The order of levels in a Coulomb potential with a 1/r³ core in three dimensions

(a) A particle in three dimensions has H = −∇² + V with V = 1/(4r³) − 60/r (ħ²/2m = 1). Let E(n, ℓ) be the level with n radial nodes and angular momentum ℓ ≥ 0. Place E(1, 0) among the nodeless levels E(0, ℓ).
(b) Place E(1, 2) among the nodeless levels E(0, ℓ). The rest is as in (a).

Bounds are rounded outwards (lower ones down, upper ones up). Percentages come from the rounded numbers as printed.

(a) Sector ℓ = 0. Here ∇²ψ = ψ″ + 2ψ′/r, with weight r². The Kratzer potential V₀ = 28/(9r²) − 70/r has levels eₙ = −11025/(3n + 7)². Since
  r³(V − V₀) = 10r² − 28r/9 + 1/4 = 10(r − 7/45)² + 13/1620 ≥ 0
min–max gives E(1, 0) ≥ −441/4.

Take φ = r² e^(−12r) and the orthogonal χ = (r − 7/24)φ. Matrix elements are taken as (g, Hh) = ∫(g′h′ + Vgh). Averaging over the normalized φ², ⟨rⁿ⁺¹⟩/⟨rⁿ⟩ = (n + 7)/24, so ⟨1/r³⟩ = 576/5, ⟨1/r²⟩ = 96/5, ⟨1/r⟩ = 4, ⟨r⟩ = 7/24 and ⟨r²⟩ = 7/72. Then
  (φ, Hφ) = ⟨144 − 108/r + 4/r² + 1/(4r³)⟩ = 144 − 432 + 384/5 + 144/5 = −912/5
  (φ, Hχ) = ⟨144r − 162 + 75/(2r) − 11/(12r²) − 7/(96r³)⟩ = 42 − 162 + 150 − 88/5 − 42/5 = 4
  (χ, Hχ) = ⟨144r² − 216r + 365/4 − 199/(16r) + 7/(36r²) + 49/(2304r³)⟩ = 14 − 63 + 365/4 − 199/4 + 56/15 + 49/20 = −79/60
  ‖χ‖² = ⟨r² − 7r/12 + 49/576⟩ = 7/72 − 49/288 + 49/576 = 7/576
The Ritz values solve (E + 912/5)(E + 3792/35) = 9216/7, so E(0, 0) ≤ −5088/35 − √((1296/35)² + 9216/7) < −197.21 and E(1, 0) ≤ −5088/35 + √((1296/35)² + 9216/7) < −93.52.

Sector ℓ = 1, where ψ = rf(r) times a harmonic and the weight is r⁴. Take f = φ = r e^(−12r), so that f′/φ = 1/r − 12. Averaging over the normalized φ², ⟨rⁿ⁺¹⟩/⟨rⁿ⟩ = (n + 7)/24, so ⟨1/r³⟩ = 576/5, ⟨1/r²⟩ = 96/5 and ⟨1/r⟩ = 4. Then
  kinetic = ⟨144 − 24/r + 1/r²⟩ = 144 − 96 + 96/5 = 336/5
  potential = ⟨−60/r + 1/(4r³)⟩ = −240 + 144/5 = −1056/5
and E(0, 1) ≤ 336/5 − 1056/5 = −144.

Sector ℓ = 2, where ψ = r²f(r) times a harmonic and the weight is r⁶. Here H ≥ inf U with U = V + div W − W² and div W = W′ + 6W/r. For W = 9,
  div W = 54/r and W² = 81
  U = −81 − 6/r + 1/(4r³)
  r³(U + 647/7) = 80r³/7 − 6r² + 1/4 = (r − 7/20)²(80r/7 + 2) + 1/200 ≥ 0
so E(0, 2) ≥ −647/7 > −92.43.

So E(0, 1) < E(1, 0) < E(0, 2), with −110.25 ≤ E(1, 0) ≤ −93.52, a width of 16% of its numerical height above E(0, 0). Numerically (uncertified), E(1, 0) ≈ −94.383, E(0, 0) ≈ −201.528, E(0, 1) ≈ −145.060 and E(0, 2) ≈ −88.182.

(b) Sector ℓ = 2. Writing ψ = r²Yf(r), with Y a spherical harmonic, makes f a radial function in 7 dimensions, with ∇²f = f″ + 6f′/r and weight r⁶. The Kratzer potential V₀ = 21/(16r²) − 247/(4r) has levels eₙ = −61009/(4(4n + 13)²). Since
  r³(V − V₀) = 7r²/4 − 21r/16 + 1/4 = (7/4)(r − 3/8)² + 1/256 ≥ 0
min–max gives E(1, 2) ≥ −61009/1156.

Take φ = √r·e^(−15r/2) and the orthogonal χ = (r − 8/15)φ. Averaging over the normalized φ², ⟨rⁿ⁺¹⟩/⟨rⁿ⟩ = (n + 8)/15, so ⟨1/r³⟩ = 225/14, ⟨1/r²⟩ = 75/14, ⟨1/r⟩ = 15/7, ⟨r⟩ = 8/15 and ⟨r²⟩ = 8/25. Then
  (φ, Hφ) = ⟨225/4 − 135/(2r) + 1/(4r²) + 1/(4r³)⟩ = 225/4 − 2025/14 + 75/56 + 225/56 = −2325/28
  (φ, Hχ) = ⟨225r/4 − 105 + 147/(4r) + 7/(60r²) − 2/(15r³)⟩ = 30 − 105 + 315/4 + 5/8 − 15/7 = 125/56
  (χ, Hχ) = ⟨225r²/4 − 285r/2 + 393/4 − 79/(4r) − 44/(225r²) + 16/(225r³)⟩ = 18 − 76 + 393/4 − 1185/28 − 22/21 + 8/7 = −83/42
  ‖χ‖² = ⟨r² − 16r/15 + 64/225⟩ = 8/25 − 128/225 + 64/225 = 8/225
The Ritz values solve (E + 2325/28)(E + 6225/112) = 3515625/25088, so E(0, 2) ≤ −15525/224 − √((3075/224)² + 3515625/25088) < −87.43 and E(1, 2) ≤ −15525/224 + √((3075/224)² + 3515625/25088) < −51.18.

Sector ℓ = 3, where ψ = r³f(r) times a harmonic and the weight is r⁸. Take f = φ = √r·e^(−8r), so that f′/φ = 1/(2r) − 8. Averaging over the normalized φ², ⟨rⁿ⁺¹⟩/⟨rⁿ⟩ = (n + 10)/16, so ⟨1/r³⟩ = 512/63, ⟨1/r²⟩ = 32/9 and ⟨1/r⟩ = 16/9. Then
  kinetic = ⟨64 − 8/r + 1/(4r²)⟩ = 64 − 128/9 + 8/9 = 152/3
  potential = ⟨−60/r + 1/(4r³)⟩ = −320/3 + 128/63 = −6592/63
and E(0, 3) ≤ 152/3 − 6592/63 = −3400/63 < −53.96.

Sector ℓ = 4, where ψ = r⁴f(r) times a harmonic and the weight is r¹⁰. Here H ≥ inf U with U = V + div W − W² and div W = W′ + 10W/r. For W = 47/8,
  div W = 235/(4r) and W² = 2209/64
  U = −2209/64 − 5/(4r) + 1/(4r³)
  r³(U + 285/8) = 71r³/64 − 5r²/4 + 1/4 = (r − 4/5)²(71r/64 + 209/720) + (169/720)(r − 34/65)² ≥ 0
so E(0, 4) ≥ −285/8 > −35.63.

So E(0, 3) < E(1, 2) < E(0, 4), with −52.78 ≤ E(1, 2) ≤ −51.18, a width of 4.3% of its numerical height above E(0, 2). Numerically (uncertified), E(1, 2) ≈ −51.204, E(0, 2) ≈ −88.182, E(0, 3) ≈ −53.995 and E(0, 4) ≈ −35.424.